Ising model on the stuffed honeycomb lattice: how to share the energy among clusters

The infinite stuffed honeycomb lattice consists of the integer points (x, y), of type A where x − y is divisible by 3 and B elsewhere, with metric R² = x² + xy + y². Each site has a spin σ = ±1, and H = Σ J σᵢσⱼ, counting each pair once, with couplings labelled by symmetry class.

class | R² | example | pairs per site
1 | 1 | (0,0) to (1,0), A–B | 2
1′ | 1 | (1,0) to (0,1), B–B | 1
2 | 3 | (2,0) to (0,1), B–B | 2
2′ | 3 | (0,0) to (1,1), A–A | 1

Bound the ground-state energy per site, E₀, for (J₁, J₁′, J₂, J₂′) = (3, 3, 2, −2), (6, 3, 2, −2) and (8, −3, 5, 2).

With spatial averages C = ⟨σᵢσⱼ⟩, the energy per site is E = 2J₁C₁ + J₁′C₁′ + 2J₂C₂ + J₂′C₂′. If a cluster's energy ε averages to E over its symmetry images, then E₀ ≥ min ε. Equal shares divide each coefficient by the number of such terms in the cluster. Optimized shares, from a linear program, move weight between terms that are congruent under the lattice's symmetries. Consistent marginals also allow differences of congruent products that are not in H, which average to zero too. Every bound is checked exactly on all states. The clusters need not be nested, and a site's letter also stands for its value.

sites | cluster | terms in C₁, C₁′, C₂, C₂′ | states up to symmetry
7 | a (1,−1), b (2,−1), c (0,0), d (1,0), e (2,0), f (0,1), g (1,1) | 9, 3, 3, 3 | 40
8 | a (1,−1), b (0,0), c (1,0), d (2,0), e (−1,1), f (0,1), g (1,1), k (0,2) | 8, 5, 6, 1 | 84
10 | a (1,−1), b (2,−1), c (0,0), d (1,0), e (2,0), f (−1,1), g (0,1), k (1,1), l (−1,2), m (0,2) | 14, 5, 6, 5 | 312
13 | a (2,−1), b (0,0), c (1,0), d (2,0), e (3,0), f (0,1), g (1,1), k (2,1), l (−1,2), m (0,2), o (1,2), p (2,2), r (0,3) | 18, 6, 6, 12 | 828

The 7-site cluster can be checked by hand. The table below lists its states up to symmetry and a flip of all spins, with their sums of the terms in C₁, C₁′, C₂, C₂′, and their energies.
For (3, 3, 2, −2), equal shares for (C₁, C₁′, C₂, C₂′) are (2/3, 1, 4/3, −2/3), which gives ε₁ ≥ −17/3. Adding (1/6)(ab + ac + be + cf + eg + fg) − (1/3)(bd + cd + dg), which averages to 0, gives ε₁′ ≥ −5.
For (6, 3, 2, −2), equal shares are (4/3, 1, 4/3, −2/3), which gives ε₂ ≥ −9. Adding (1/4)(ab + ac + be + cf + eg + fg) − (1/2)(bd + cd + dg), which averages to 0, gives ε₂′ ≥ −8.
For (8, −3, 5, 2), equal shares are (16/9, −1, 10/3, 2/3), which gives ε₃ ≥ −101/9. Adding (2/9)(ab + ac + be + cf + eg + fg) − (4/9)(bd + cd + dg), which averages to 0, gives ε₃′ ≥ −31/3.

abcdefg | sums of its terms | 3ε₁ | 3ε₁′ | 3ε₂ | 3ε₂′ | 9ε₃ | 3ε₃′
+++++++ | 9, 3, 3, 3 | 33 | 33 | 51 | 51 | 225 | 75
++++++− | 3, 3, 3, −1 | 29 | 29 | 35 | 35 | 105 | 35
+++++−+ | 5, 1, −1, 3 | 3 | 1 | 13 | 10 | 59 | 17
+++++−− | 3, 1, −1, −1 | 7 | 7 | 13 | 13 | 3 | 1
++++−−+ | 1, −1, −1, 3 | −11 | −15 | −9 | −15 | 13 | −1
++++−−− | 3, −1, −1, −1 | 1 | 1 | 7 | 7 | 21 | 7
+++−+++ | 3, −3, 3, 3 | 3 | 9 | 9 | 18 | 183 | 69
+++−++− | 1, −3, 3, −1 | 7 | 9 | 9 | 12 | 127 | 45
+++−+−+ | −1, −1, −1, 3 | −15 | −11 | −17 | −11 | −19 | −1
+++−+−− | 1, −1, −1, −1 | −3 | −1 | −1 | 2 | −11 | −1
+++−−−+ | −5, 1, −1, 3 | −17 | −15 | −27 | −24 | −101 | −31
+++−−−− | 1, 1, −1, −1 | 3 | 5 | 5 | 8 | −29 | −7
++−+++− | −3, 3, 3, −1 | 17 | 17 | 11 | 11 | 9 | 3
++−+−++ | −1, 1, −1, −1 | −1 | −3 | −3 | −6 | −61 | −23
++−+−+− | −3, 1, −1, −1 | −5 | −5 | −11 | −11 | −93 | −31
++−+−−+ | −1, −1, −1, −1 | −7 | −9 | −9 | −12 | −43 | −17
++−−++− | −1, −3, 3, −1 | 3 | 1 | 1 | −2 | 95 | 29
++−−−++ | −3, −1, −1, −1 | −11 | −11 | −17 | −17 | −75 | −25
+−−+++− | −9, 3, 3, 3 | −3 | −3 | −21 | −21 | −63 | −21
+−−−++− | −3, −3, 3, 3 | −9 | −15 | −15 | −24 | 87 | 21

For (3, 3, 2, −2), take σ = +1 only at (1,0), (0,1), (0,2), (1,2), with periods (3,0), (0,3) (9-site √3×√3 cell). Its moments (C₁, C₁′, C₂, C₂′) are (−1/3, 1/9, −1/3, 1), so E₀ ≤ −5. The table gives a lowest state of each cluster under equal shares, and its lower bounds. Gaps, in brackets, are relative to the ordering energy (a uniformly random configuration’s energy minus this one’s), 5. Consistent marginals gain nothing over optimized shares on these clusters. An entry “same” repeats the bound to its left.

sites | lowest state | equal | optimized
7 | +++−−−+ | −17/3 (13%) | −5
8 | ++−−+−+− | −86/15 (15%) | −5
10 | +−−−++−−−+ | −629/105 (20%) | −5
13 | +++−+−+−+−+++ | −19/3 (27%) | same

So E₀ = −5. On 7 sites equal shares pick +++−−−+, which, averaged over the cluster's symmetries, gives ⟨bd⟩ = −1 but ⟨ab⟩ = −1/3, although these are congruent.

For (6, 3, 2, −2), take σ = −1 only at (1,0), (0,1), (2,1), (3,1), (1,2), (1,3), with periods (2,2), (−2,4) (12-site 2×2 cell). Its moments are (−1/2, 0, 0, 1), so E₀ ≤ −8. Gaps, in brackets, are relative to the ordering energy, 8. Consistent marginals gain nothing over optimized shares on these clusters.

sites | lowest state | equal | optimized
7 | +++−−−+ | −9 (13%) | −8
8 | ++−−+−+− | −131/15 (9.2%) | −8
10 | +−−+++−−−+ | −853/105 (1.5%) | −8
13 | +++−+−+−+−+++ | −25/3 (4.2%) | same

So E₀ = −8.

For (8, −3, 5, 2), take σ = −1 only where 4x − y ≡ 0, 1, 2, 3, 5, 10 mod 12 (12-site cell). Its moments are (−1/3, 1/3, −1/3, −1/3), so E₀ ≤ −31/3. Gaps, in brackets, are relative to the ordering energy, 31/3. Consistent marginals gain nothing over optimized shares on these clusters.

sites | lowest state | equal | optimized
7 | +++−−−+ | −101/9 (8.6%) | −31/3
8 | +−+−+++− | −209/15 (35%) | −31/3
10 | +−+++−−−+− | −1301/105 (20%) | −31/3
13 | ++−+−−−++++−− | −116/9 (25%) | −31/3

So E₀ = −31/3.

The linear programs for the two largest clusters took 0.1 s on 10 sites and 0.2 s on 13 sites.